Cutting a 16-site piece of the square lattice into fragments: lower bounds in the Hubbard model

The sites, with one orbital each, lie on a square grid:

 1   2
 3   4   5   6   7
     8       9  10
    11  12  13  14
        15  16

The 20 nearest-neighbour bonds are 1–2, 3–4–5–6–7, 9–10, 11–12–13–14, 15–16, 1–3, 2–4, 4–8, 6–9, 7–10, 8–11, 9–13, 10–14, 12–15 and 13–16. The Hamiltonian is H = −Σ tᵢⱼhᵢⱼ + U Σ nᵢ↑nᵢ↓, where hᵢⱼ = Σσ (c†ᵢσ cⱼσ + h.c.) hops along a bond. The hopping tᵢⱼ is 2 on 15–16, and 1 on the other bonds, with U = 8.

We bound E₀, the lowest energy of this finite lattice model with 14 electrons, using interacting pieces of at most six sites.

Bounds are rounded outwards (lower ones down, upper ones up). Gaps and percentages come from the printed numbers.

From above, the best determinant found, with Sᶻ = 2, gives −7.679 and a matrix-product state of bond dimension 200 gives E₀ ≤ −10.237, with a hopping energy of −14.7. For a lower bound, put xᵢ = nᵢ − 1 and qᵢ = xᵢ²/2. Since Σxᵢ = −2, the on-site terms equal 8Σqᵢ − 8, and any multiple μ(Σxᵢ + 2) can be subtracted. If H is cut into pieces, E₀ is at least the sum of their lowest eigenvalues, each taken over all electron numbers N and spins S (Anderson's bound).

Start with the bonds. Each term is shared equally among those of the 20 pieces that contain it. Here μ = −3.6, which leaves a constant of −0.8. Like pieces share a row.

piece | how many | N, S | energy ≥
−h₁₂ + 4(q₁ + q₂) + 1.8(x₁ + x₂) | 3 | 2, 0 | −0.829
−h₂₄ + 4q₂ + 2q₄ + 1.8x₂ + 0.9x₄ | 6 | 2, 0 | −1.042
−h₅₆ + 4q₅ + (8/3)q₆ + 1.8x₅ + 1.2x₆ | 6 | 2, 0 | −0.953
−h₆₉ + (8/3)(q₆ + q₉) + 1.2(x₆ + x₉) | 2 | 2, 0 | −1.071
−h₉,₁₃ + (8/3)q₉ + 2q₁₃ + 1.2x₉ + 0.9x₁₃ | 2 | 2, 0 | −1.156
−2h₁₅,₁₆ + 4(q₁₅ + q₁₆) + 1.8(x₁₅ + x₁₆) | 1 | 2, 0 | −2.473

So E₀ ≥ −0.8 − 3×0.829 − 6×1.042 − 6×0.953 − 2×1.071 − 2×1.156 − 2.473 = −22.184. The pieces' ground states disagree: ⟨q₁₅⟩ is 0.094 in {12, 15} but 0.138 in {15, 16} (the symmetry-averaged trial state has 0.097). Moving a little of a term to the piece where it contributes the higher energy raises the sum.

The next table tunes the shares, then adds a free-electron piece that spans the whole graph (its minimum is −Σ|one-electron levels|), and then lets overlapping pieces trade terms Sᵢ·Sⱼ, xᵢxⱼ and longer hops that cancel in the sum. Each entry has its own tuned μ. A linking piece is a bond that those rings miss, with its neighbours if that makes at most six.

pieces | how many | sites in each | equal | tuned | free piece | trades | gap/hopping energy | seconds
bonds | 20 | 2 | −22.00 | −21.56 | −17.54 | −17.54 | 50% | 2.0
stars (a site and its neighbours) | 16 | 3–5 | −14.97 | −13.08 | −13.08 | −12.95 | 18% | 4.3
connected triples | 34 | 3 | −17.16 | −15.64 | −15.24 | −14.62 | 30% | 7.7
squares with linking pieces | 9 | 4–6 | −13.46 | −12.02 | −12.02 | −11.88 | 11% | 10
connected sets of four | 54 | 4 | −16.17 | −12.23 | −12.23 | −12.02 | 12% | 67
fused squares (joined in pairs where they share a bond) with linking pieces | 8 | 4–6 | −12.89 | −11.51 | −11.51 | −11.37 | 7.7% | 12

For the fused squares with linking pieces, the three steps remove 52%, 0% and 5% of the equal shares' gap.

Here is a whole certificate on the fused squares with linking pieces, with the shares from the column “tuned” rounded. Here μ = −2.65, which leaves a constant of −2.7. A piece's slack is its mean in the trial state less its bound.

piece | copies | N, S | energy ≥ | slack
−(h₁₂ + h₁₃) − 0.45(h₂₄ + h₃₄) + 8q₁ + 6.2(q₂ + q₃) + 1.25q₄ + 2.65x₁ + 2.3(x₂ + x₃) + 0.5x₄ | 1 | 4, 0 | −1.074 | 0.107
−0.3(h₂₄ + h₃₄ + h₅₆) − 0.5h₄₅ − 0.4h₄₈ + 0.95(q₂ + q₃) + 3.35q₄ + 3.2q₅ + 0.9q₆ + 1.4q₈ + 0.2(x₂ + x₃) + 1.1(x₄ + x₅) + 0.35x₆ + 0.4x₈ | 1 | 5, 1/2 | −0.747 | 0.167
−0.25(h₂₄ + h₃₄ + h₈,₁₁) − 0.3h₄₅ − 0.55h₄₈ + 0.85(q₂ + q₃) + 2.95q₄ + 0.9(q₅ + q₁₁) + 3.1q₈ + 0.15(x₂ + x₃) + 0.95x₄ + 0.25x₅ + x₈ + 0.35x₁₁ | 1 | 5, 3/2 | −0.663 | 0.155
−0.2h₄₅ − 0.7h₅₆ − 0.35h₆₇ − 0.3h₆₉ + 0.3q₄ + 3.9q₅ + 4.1q₆ + 1.1q₇ + 0.7q₉ + 0.05x₄ + 1.3x₅ + 1.35x₆ + 0.3x₇ + 0.2x₉ | 1 | 5, 1/2 | −0.684 | 0.164
−0.05h₄₈ − 0.15h₈,₁₁ − 0.1h₁₁,₁₂ + 0.15q₄ + 1.05q₈ + 1.1q₁₁ + 0.3q₁₂ + 0.05x₄ + 0.35(x₈ + x₁₁) + 0.1x₁₂ | 1 | 4, 0 | −0.123 | 0.031
−0.65h₆₇ − 0.7h₆₉ − (h₇,₁₀ + h₉,₁₀ + h₉,₁₃ + h₁₀,₁₄ + h₁₃,₁₄) + 3q₆ + 6.9q₇ + 7.3q₉ + 8(q₁₀ + q₁₄) + 4.65q₁₃ + 0.95x₆ + 2.35x₇ + 2.45x₉ + 2.65(x₁₀ + x₁₄) + 1.6x₁₃ | 1 | 5, 1/2 | −2.263 | 0.305
−0.6h₈,₁₁ − 0.9h₁₁,₁₂ − 0.45h₁₂,₁₃ − 0.1h₁₂,₁₅ + 2.45q₈ + 6q₁₁ + 4.95q₁₂ + 1.05q₁₃ + 0.1q₁₅ + 0.9x₈ + 1.95x₁₁ + 1.6x₁₂ + 0.35x₁₃ | 1 | 4, 0 | −0.936 | 0.202
−0.55h₁₂,₁₃ − 0.9h₁₂,₁₅ − h₁₃,₁₆ − 2h₁₅,₁₆ + 2.75q₁₂ + 2.3q₁₃ + 7.9q₁₅ + 8q₁₆ + 0.95x₁₂ + 0.7x₁₃ + 2.65(x₁₅ + x₁₆) | 1 | 3, 1/2 | −2.372 | 0.195

So E₀ ≥ −2.7 − 1.074 − 0.747 − 0.663 − 0.684 − 0.123 − 2.263 − 0.936 − 2.372 = −11.562. The slacks add up to 1.326, which is this certificate's gap up to rounding, and 23% of that lies in the piece on {6, 7, 9, 10, 13, 14}. The best entry in the table of all the cuts gives −11.37 ≤ E₀ ≤ −10.237.